Stability against breakup of charges (+3, −2, −2, +2) of masses (3, 1.5, 1.5, 1)

Four point charges move in continuous three-dimensional space, with H = Σ pᵢ²/2mᵢ + Σᵢ<ⱼ qᵢqⱼ/rᵢⱼ and ħ = 1. Particles 1 to 4 have charges +3, −2, −2, +2 and masses 3, 1.5, 1.5, 1. E is the bottom of the spectrum, at zero total momentum, with identical particles symmetric in space. Labels such as 12 name groups of particles. Is there a bound state, and by how much?

All bounds are rounded outwards (lower ones down, upper ones up), with T and the required −V rounded up. Percentages come from the printed numbers and, except the first trial function's, are rounded down.

By the HVZ theorem the continuum starts at the lowest breakup into two fragments. A trial energy proves binding only against lower bounds on those. A fragment with no attraction counts as 0, and a pair with attraction −g/r and ν = 1/mᵢ + 1/mⱼ has −g²/(2ν). Triples are bounded below by a verified local energy (Barta) or by their pairs. Upper bounds come from Gaussians or from their own breakups. Rounded outwards:
12, 13: g = 6, ν = 1, energy −18
24, 34: g = 4, ν = 5/3, energy −4.8
123: [−23.3484, −23.3004], at least 29% below its pair 12
124, 134: [−18.0220, −18.0000], not shown to be below its pair 12
234: [−5.0791, −5.0541], at least 5.2% below its pair 24

The breakups, up to symmetry, are:
fragments | their charges | energy
123 + 4 | −1, +2 | [−23.3484, −23.3004]
12 + 34 | +1, 0 | −22.8
124 + 3 | +3, −2 | [−18.0220, −18.0000]
234 + 1 | −2, +3 | [−5.0791, −5.0541]
14 + 23 | +5, −4 | 0
The lowest is 123 + 4. If the lowest breakup has oppositely charged fragments, their 1/r tail binds them. So it's enough to get below the breakups whose fragments aren't oppositely charged, which lie at or above −22.8000 (12 + 34). The fragments 123 + 4 already do, so the system is bound whatever a trial function gives.

A first trial function is exp(−Σ aᵢⱼrᵢⱼ²), with a₁₂ = a₁₃ = 5.9, a₂₄ = a₃₄ = 0.28 and the rest zero. Its kinetic energy is (3/2)Σaν ≈ (3/2)(2 × 5.9 × 1 + 2 × 0.28 × 5/3) ≈ 19.10. Each ⟨1/r⟩ is √(8/(πΩ)), where Ω is the pair's resistance in a network of conductances aᵢⱼ: Ω₁₂ = Ω₁₃ = 0.1657, Ω₁₄ = 1.870, Ω₂₃ = 0.3236, Ω₂₄ = Ω₃₄ = 1.867. The potential energy is −12 × 3.920 + 6 × 1.167 + 4 × 2.805 − 8 × 1.168 ≈ −38.16. The total, about −19.06, is 18% short of −23.3484.

Sums of such Gaussians, symmetrized and with every aᵢⱼ locally optimized as a random search adds terms, under a growing cap on their widths, give in ball arithmetic the upper bounds U. Margins are relative, and rounded down.
Gaussians | U | margin below −23.3484 | below −23.3004 (no proof) | seconds
1 | −21.56 | −7.66% | −7.47% | 0.02
3 | −24.12 | 3.30% | 3.51% | 0.08
8 | −24.81 | 6.25% | 6.47% | 0.3
20 | −25.1012 | 7.50% | 7.72% | 1.1
60 | −25.1549 | 7.73% | 7.95% | 2.9
200 | −25.1588 | 7.75% | 7.97% | 13

U first passes −23.3484 with three Gaussians. The system is bound, by at least 1.81. A separate splitting of H into triples gives E ≥ −26.762, so the binding energy is at most 3.47.

In the last trial state (⟨1/r⟩ is rounded so as to raise the energy, and ⟨r⟩ is uncertified):
pairs | qᵢqⱼ | ⟨1/r⟩ | ⟨r⟩ | ⟨r⟩ of the pair alone
12, 13 | −6 | 4.6832 | 0.351 | 0.250
14 | +6 | 1.4117 | 0.935 | –
23 | +4 | 2.5788 | 0.517 | –
24, 34 | −4 | 1.6129 | 0.906 | 0.625
Its potential energy is thus V ≤ −50.316, and its kinetic energy is found to be T ≤ 22.195/m₁ + 12.043/m₂ + 12.043/m₃ + 1.7038/m₄. For other masses the same state, best dilated, gives E ≤ −V²/(4T). That proves binding if it's below each breakup whose fragments don't have opposite charges, since a 1/r tail binds any that do. For example:
change | T | E ≤ | those breakups ≥ | verdict
m₁ × 0.8 | 27.010 | −23.432 | −21.416 (12 + 34) | bound
m₁ × 1.25 | 23.680 | −26.728 | −24.086 (12 + 34) | bound
m₂ × 0.8 | 27.167 | −23.297 | −22.364 (13 + 24) | bound
m₂ × 1.25 | 23.554 | −26.871 | −25.570 (12 + 34) | bound
m₄ × 0.8 | 25.586 | −24.737 | −22.174 (12 + 34) | bound
m₄ × 1.25 | 24.819 | −25.501 | −23.455 (12 + 34) | bound
m₂ and m₃ × 0.8 | 29.174 | −21.694 | −19.793 (12 + 34) | bound
m₂ and m₃ × 1.25 | 21.948 | −28.837 | −25.987 (12 + 34) | bound
At the original masses it's enough that −V ≥ 48.475 > √(4 × 25.160 × 23.3484). The repulsions add up to at most 18.79 and can only raise thresholds, so they could all be 9.7% stronger.